Covering a molecule with small reduced density matrices: 8 electrons in 7 orbitals of the formamidinium ion with its C–N3 bond stretched to 2.75 Å

The formamidinium ion (CH₅N₂⁺, SMILES NC=[NH2+], with its heavy atoms numbered from the left), with its C–N3 bond stretched from 1.30 to 2.75 Å. Bond lengths in Å: N1–C 1.30; N3–H8 1.01. We keep 8 electrons in 7 localized RHF/cc-pVDZ orbitals, and freeze the other 16. Filled in the mean field: 1 = σ(N3–H8), 2 = π(N1–C), 3 = σ(C–N3), 4 = p(N3). Empty: 5 = σ*(C–N3), 6 = π*(N1–C), 7 = σ*(N3–H8).

H = Σ h_pq E_pq + ½ Σ (pq|rs)(E_pq E_rs − δ_qr E_ps), where E_pq = a_p†a_q + b_p†b_q, and a and b annihilate up and down electrons. Our bounds are for this finite model, defined by these rounded integrals, with h_pq = h_qp, (pq|rs) = (qp|rs) = (rs|pq) and all others zero. Repulsion integrals under 8 were replaced by their mean field. All energies are in millihartree.
h11 = −3869, h22 = −2466, h33 = −2972, h44 = −3352, h55 = −3242, h66 = −2305, h77 = −2619, h13 = −14, h15 = 15, h17 = −421, h24 = −4, h26 = 107, h35 = 341, h37 = 6, h46 = −46, h57 = 64
(11|11) = 780, (11|22) = 148, (11|33) = 306, (11|44) = 589, (11|55) = 488, (11|66) = 166, (11|77) = 664, (22|22) = 555, (22|33) = 293, (22|44) = 151, (22|55) = 235, (22|66) = 468, (22|77) = 141, (33|33) = 482, (33|44) = 322, (33|55) = 426, (33|66) = 400, (33|77) = 275, (44|44) = 671, (44|55) = 512, (44|66) = 175, (44|77) = 499, (55|55) = 548, (55|66) = 299, (55|77) = 418, (66|66) = 545, (66|77) = 158, (77|77) = 655
(13|13) = 20, (14|14) = 68, (15|15) = 47, (17|17) = 154, (23|23) = 10, (26|26) = 124, (34|34) = 10, (35|35) = 155, (36|36) = 40, (37|37) = 14, (45|45) = 27, (47|47) = 25, (56|56) = 14, (57|57) = 25
(11|13) = −31, (11|15) = 18, (11|17) = 82, (11|26) = −14, (11|35) = −152, (11|37) = 36, (11|46) = 14, (11|57) = 23, (22|13) = 10, (22|17) = 8, (22|26) = 87, (22|35) = 82, (22|37) = −17, (22|57) = −16, (33|13) = 20, (33|15) = −16, (33|17) = 44, (33|26) = −75, (33|35) = 74, (33|37) = −24, (33|57) = −15, (44|17) = 135, (44|26) = −18, (44|35) = −159, (44|46) = 17, (44|57) = 30, (55|13) = 14, (55|15) = −15, (55|17) = 114, (55|26) = −45, (55|35) = −78, (55|37) = −9, (55|46) = 8, (55|57) = 11, (66|13) = 13, (66|17) = 12, (66|26) = −41, (66|35) = 131, (66|37) = −27, (66|46) = −8, (66|57) = −21, (77|13) = −34, (77|15) = 16, (77|26) = −12, (77|35) = −122, (77|37) = 42, (77|46) = 12, (77|57) = 23
(13|15) = −27, (13|17) = 20, (13|57) = −14, (14|47) = 34, (15|17) = −9, (15|37) = −8, (15|57) = 26, (17|35) = −48, (17|37) = −17, (23|36) = −19, (23|56) = −10, (25|36) = −9, (26|35) = −34, (34|45) = −15, (35|37) = −19, (35|46) = −9, (35|57) = −21, (36|56) = 22

We want to raise a lower bound on the energy E of the lowest singlet by treating small clusters of orbitals exactly. Which clusters should they be, and how much does it matter that they agree where they overlap? The variational 2-RDM (two-electron reduced density matrix) lower bound, or bootstrap, is a semidefinite program. Its unknowns are the one- and two-body moments (expectation values), and it minimizes ⟨H⟩ under conditions that the true state meets. The moments that it finds, the minimizer, need not be those of any state. They can be taken real, and averaged over spin rotations and the changes of orbitals' signs that leave H unchanged. We start with the sum rules ⟨N⟩ = 8, ⟨E_pq N⟩ = 8⟨E_pq⟩ and ⟨S²⟩ = 0, and with ⟨O†O⟩ ≥ 0 for every O that removes two electrons (the P condition), adds two (Q) or moves one (G). At each step we try several further conditions, and keep the cheapest that gains at least half as much as the best.

For orbital 1, say, α1 = a1†a1, β1 = b1†b1, α1′ = 1 − α1, n1 = E11, m1 = 2 − n1, S1 is its spin, and z1, s1 and d1 project on zero, single and double occupation. A configuration lists the number of electrons in each orbital. The upper bound comes from a truncated configuration-interaction (CI) trial state, here CISDT (up to three electrons moved from 2222000), at −15895.281. Its main configurations, with their weights rounded down, are 2222000 87.3%, 2202200 5.1%, 2022020 1.9%, 2212100 1.5%, 2112110 0.77%, 2220200 0.55%. We build several such states with the help of full CI, which is affordable here, and pick one with a small error. Full CI also guides the search, by showing how much is left to gain. Numbers are computed in floating point unless they are called proved. Proved bounds are rounded outwards. Unproved energies and gains can be off by 1 in their last digit, as we round them so that they add up. Working uses the printed numbers, an expectation value given without working uses the unrounded moments, and a 0 may be a small number rounded.

Step 1. P, Q and G give −15922.804, which leaves a gap of 27.523. We show a few of the moments, rounded, in units of 10⁻³. We mostly pick ones that differ a lot from the trial state's, or that a test below depends on.
moment | meaning | trial state | minimizer
m4 | holes in p(N3) | 16 | 436
n5 | electrons in σ*(C–N3) | 152 | 579
z2 | π(N1–C) empty | 20 | 33
m2n6 | holes in π(N1–C) times electrons in π*(N1–C) | 95 | 167
E53 | an electron from σ(C–N3) to σ*(C–N3) | −136 | −217
E75 | an electron from σ*(C–N3) to σ*(N3–H8) | −29 | −117
E63² | a pair from σ(C–N3) to π*(N1–C) | −62 | −129
Against the trial state, the minimizer changes the terms of H that move no electrons by +49.24. Among the others, it saves most on moving an electron from σ(C–N3) to σ*(C–N3) (−37.24), then an electron from σ*(C–N3) to σ*(N3–H8) (−18.57).
With K = n5 + n6 + n7 electrons excited, ⟨K(K − 1)⟩/⟨K⟩ would be 1 for double excitations alone. It is 0.93 in the trial state and 1.08 in the minimizer, whose excitations come in larger bunches.

Erdahl's T1 condition is ⟨O†O + OO†⟩ ≥ 0 for any sum O of products of three annihilators. The three-body terms cancel. T2 is like T1, but for products of a creator followed by two annihilators. The negative eigenvalues of the whole T1 matrix, over spin orbitals, add up to −376 in those units, with most weight on products of the orbitals 236 (16%), 356 (12%), 147 (7%) and 336 (6%). Those of T2 add up to −2067, led by 5†26 (5%), 3†35 (4%), 3†45 (3%) and 5†36 (3%).

To find the numbered tests, we scan thousands of simple inequalities at the minimizer, and pick a few that it breaks, favouring short ones with a large estimated gain.

(1) X = n6 − m2, the electrons in π(N1–C) and π*(N1–C) less 2, takes integer values, so X² ≥ X.
⟨X⟩ = ⟨n6 − m2⟩ = 142 − 87 = 55
⟨X²⟩ = ⟨m2 + n6 + 2 z2 + 2 d6 − 2 m2n6⟩ = 87 + 142 + 2(33) + 2(38) − 2(167) = 37
⟨½X(X − 1)⟩ = ½(37) − ½(55) = −9, which is impossible. The trial state gives 1.1.

(2) This tests the amplitude for moving a pair from σ(C–N3) to π*(N1–C) with the T1 operators u = a2a6b6 and v = a2a3b3, writing (u,v) for ⟨u†v + vu†⟩.
(u,u) = ⟨α2α6β6 + α2′α6′β6′⟩ = ⟨½ m2 + d6 − ½ m2n6⟩ = ½(87) + 38 − ½(167) = −2, which is already impossible
(v,v) = ⟨α2α3β3 + α2′α3′β3′⟩ = ⟨1 − ½ m2 − m3 + z3 + ½ m2m3⟩ = 1000 − ½(87) − 221 + 62 + ½(81) = 838
(u,v) = ⟨a6†b6†b3a3⟩ = ⟨½ E63²⟩ = ½(−129) = −64.5
For O = 13u + v, (O,O) = 169(−2) + 838 + 26(−64.5) = −1177, which is impossible. The trial state gives 280.

We can ask that a few orbitals have a positive reduced density matrix, with only the electron numbers and spins that the other orbitals can complete. Its higher moments are new unknowns, shared with any other condition on those orbitals.
A condition's cost is its number of Lagrange multipliers: one for an equation or inequality, and r(r + 1)/2 for each spin block with r rows, which makes 3724 for P, Q and G. Its least eigenvalue is that of its matrix at the current minimizer, in the moments' units, with a row for each distinct product of operators. Its gain is the rise in the bound when we add it and solve again. A density matrix has a row for each allowed state. Higher moments are chosen to make the least eigenvalue as large as possible, even where kept conditions share them.
We rank the small sets of orbitals by an estimate of their gain, and try the leading ones and a few others.
condition | cost | least eigenvalue | gain
density matrix of {2,6} | 15 | −1.0 | 0.378
density matrix of {1,5,7} | 105 | −0.39 | 1.123
density matrix of {2,3,6} | 105 | −1.5 | 3.274
density matrix of {2,4,6} | 105 | −0.39 | 1.089
density matrix of {3,5,6} | 105 | −1.4 | 2.538
We keep the density matrix of {2,3,6}, and the gap falls to 24.249.

T2′ extends T2 by letting each of its two squares add its own single annihilators, on any of the same orbitals, to O. Braces limit O to some orbitals. Doublet or quartet limits O to that spin. Occupation probabilities are only the diagonal of a density matrix: each pattern of up and down electrons on the orbitals gets a nonnegative probability. Three-positivity is ⟨O†O⟩ ≥ 0 for every O with terms of degree one and three, with the three-body moments as new unknowns.
How much of that density matrix was needed? Each of these follows from it, and is tried in its place.
condition | cost | least eigenvalue | gain | part of its gain
occupation probabilities of {2,3,6} | 36 | −0.26 | 0.382 | 12%
T1 on {2,3,6} | 37 | −14 | 1.448 | 44%
quartet T2 on {2,3,6} | 45 | −0.65 | 0.004 | under 1%
density matrices of {2,3}, {2,6} and {3,6} | 45 | −2.1 | 0.586 | 18%
T2′ on {2,3,6} | 606 | −23 | 0.527 | 16%
T1 on {2,3,6} plus T2′ on {2,3,6} | 643 | – | 1.713 | 52%
three-positivity on {2,3,6} | 1094 | −16 | 2.992 | 91%

Step 2.
moment | meaning | trial state | minimizer
m4 | holes in p(N3) | 16 | 487
n5 | electrons in σ*(C–N3) | 152 | 627
S4·S5 | spin correlation of p(N3) and σ*(C–N3) | 0 | −226
E53 | an electron from σ(C–N3) to σ*(C–N3) | −136 | −228
E75 | an electron from σ*(C–N3) to σ*(N3–H8) | −29 | −128

An independent density matrix keeps its higher moments to itself, which matters only if it has two or more orbitals in common with another.
condition | cost | least eigenvalue | gain if independent | gain
density matrix of {1,3,7} | 105 | −0.39 | – | 0.927
density matrix of {1,4,6} | 105 | 0.03 | – | 0.000
density matrix of {1,5,7} | 105 | −0.43 | – | 1.085
density matrix of {3,4,5} | 105 | −1.3 | – | 2.660
density matrix of {3,5,6} | 105 | −0.68 | 0.971 | 2.286
We keep the density matrix of {3,4,5}, and the gap falls to 21.589.

Step 3.
moment | meaning | trial state | minimizer
m4 | holes in p(N3) | 16 | 459
m1n5 | holes in σ(N3–H8) times electrons in σ*(C–N3) | 7 | 45
m1n7 | holes in σ(N3–H8) times electrons in σ*(N3–H8) | 25 | 46
S4·S5 | spin correlation of p(N3) and σ*(C–N3) | 0 | −224
E53 | an electron from σ(C–N3) to σ*(C–N3) | −136 | −235

The negative eigenvalues of T1 add up to −320, led by 236 (13%), 147 (12%), 356 (9%) and 157 (7%). Those of T2 add up to −1568, led by 5†26 (3%), 3†35 (3%), 6†56 (3%) and 6†36 (3%).

(3) An odd number of electrons in σ(N3–H8), σ*(C–N3) and σ*(N3–H8) leaves a net spin. With Y = m1 − n5 − n7 + 1 and T = S1 + S5 + S7, Y + 2Tz is odd, so its square is at least 1, and averaging over rotations gives 3Y² + 4T² ≥ 3.
⟨Y²⟩ = ⟨1 + 3 m1 − n5 − n7 + 2 z1 + 2 d5 + 2 d7 − 2 m1n5 − 2 m1n7 + 2 n5n7⟩ = 1000 + 3(28) − 596 − 55 + 2(12) + 2(124) + 2(10) − 2(45) − 2(46) + 2(45) = 633
⟨T²⟩ = ⟨¾ s1 + ¾ s5 + ¾ s7 + 2 S1·S5 + 2 S1·S7 + 2 S5·S7⟩ = ¾(4) + ¾(348) + ¾(34) + 2(1) + 2(−2) + 2(−11) = 265.5
⟨3Y² + 4T² − 3⟩ = 3(633) + 4(265.5) − 3000 = −39, which is impossible. The trial state gives 0.3.

condition | cost | least eigenvalue | gain if independent | gain
density matrix of {1,2,7} | 105 | −0.16 | – | 0.018
density matrix of {1,3,5} | 105 | −0.42 | 0.637 | 0.662
density matrix of {1,3,7} | 105 | −0.63 | – | 1.602
density matrix of {1,5,7} | 105 | −0.33 | – | 1.599
density matrix of {3,5,6} | 105 | −0.49 | 0.280 | 1.249
The last addition has raised the gain of the density matrix of {1,3,7} from 0.927 to 1.602. We keep the density matrix of {1,3,7}, and the gap falls to 19.987.

Step 4.
moment | meaning | trial state | minimizer
m4 | holes in p(N3) | 16 | 439
n5 | electrons in σ*(C–N3) | 152 | 578
S4·S5 | spin correlation of p(N3) and σ*(C–N3) | 0 | −207
E53 | an electron from σ(C–N3) to σ*(C–N3) | −136 | −231
E75 | an electron from σ*(C–N3) to σ*(N3–H8) | −29 | −131
Against the trial state, the minimizer changes the terms of H that move no electrons by +52.79. Among the others, it saves most on moving an electron from σ(C–N3) to σ*(C–N3) (−38.01), then an electron from σ*(C–N3) to σ*(N3–H8) (−22.36).

condition | cost | least eigenvalue | gain if independent | gain
density matrix of {1,4,7} | 105 | −0.02 | 0.036 | 0.097
density matrix of {1,5,7} | 105 | −0.34 | 1.185 | 1.509
density matrix of {2,4,6} | 105 | −0.48 | 0.490 | 0.647
density matrix of {3,5,6} | 105 | −0.56 | 0.344 | 1.010
We keep the density matrix of {1,5,7}, and the gap falls to 18.478.

Step 5.
moment | meaning | trial state | minimizer
m4 | holes in p(N3) | 16 | 445
n5 | electrons in σ*(C–N3) | 152 | 581
S4·S5 | spin correlation of p(N3) and σ*(C–N3) | 0 | −210
E53 | an electron from σ(C–N3) to σ*(C–N3) | −136 | −235
E75 | an electron from σ*(C–N3) to σ*(N3–H8) | −29 | −131

The negative eigenvalues of T1 add up to −302, led by 147 (11%), 356 (10%), 256 (10%) and 236 (10%). Those of T2 add up to −1353, led by 4†26 (3%), 5†26 (3%), 6†56 (3%) and 3†35 (3%).

condition | cost | least eigenvalue | gain if independent | gain
density matrix of {1,3,5} | 105 | −0.24 | 0.133 | 0.228
density matrix of {2,4,6} | 105 | −0.53 | 0.467 | 0.599
density matrix of {3,5,6} | 105 | −0.53 | 0.306 | 1.075
density matrix of {3,5,7} | 105 | −0.02 | 0.003 | 0.091
We keep the density matrix of {3,5,6}, and the gap falls to 17.403.

These five additions cost 525. Leaving out each addition in turn would lose 2.343, 2.256, 1.350, 1.574 and 1.075. For comparison, P, Q and G would leave 15.565 with the density matrices of all triples at a cost of 3675, or 14.765 with all of T1 at a cost of 6958, or 6.975 with all of T2′ at a cost of 74781.

For the conditions that we kept, the Lagrange multipliers write H as a constant plus terms with nonnegative expectation values (a sum-of-squares certificate, too long to print). Rounding them and the trial state, checking in exact arithmetic and rounding the result outwards proves −15912.685 ≤ E ≤ −15895.280.
Evaluating the certificate in the trial state shows where the remaining gap is, rounded so as to add up: 1.226 in P, 3.149 in Q, 8.382 in G, 1.673 in the density matrix of {2,3,6}, 1.179 in the density matrix of {3,4,5}, 0.400 in the density matrix of {1,3,7}, 0.422 in the density matrix of {1,5,7} and 0.972 in the density matrix of {3,5,6}. Full CI gives −15900.372, so 5.091 of the gap is the trial state's own error.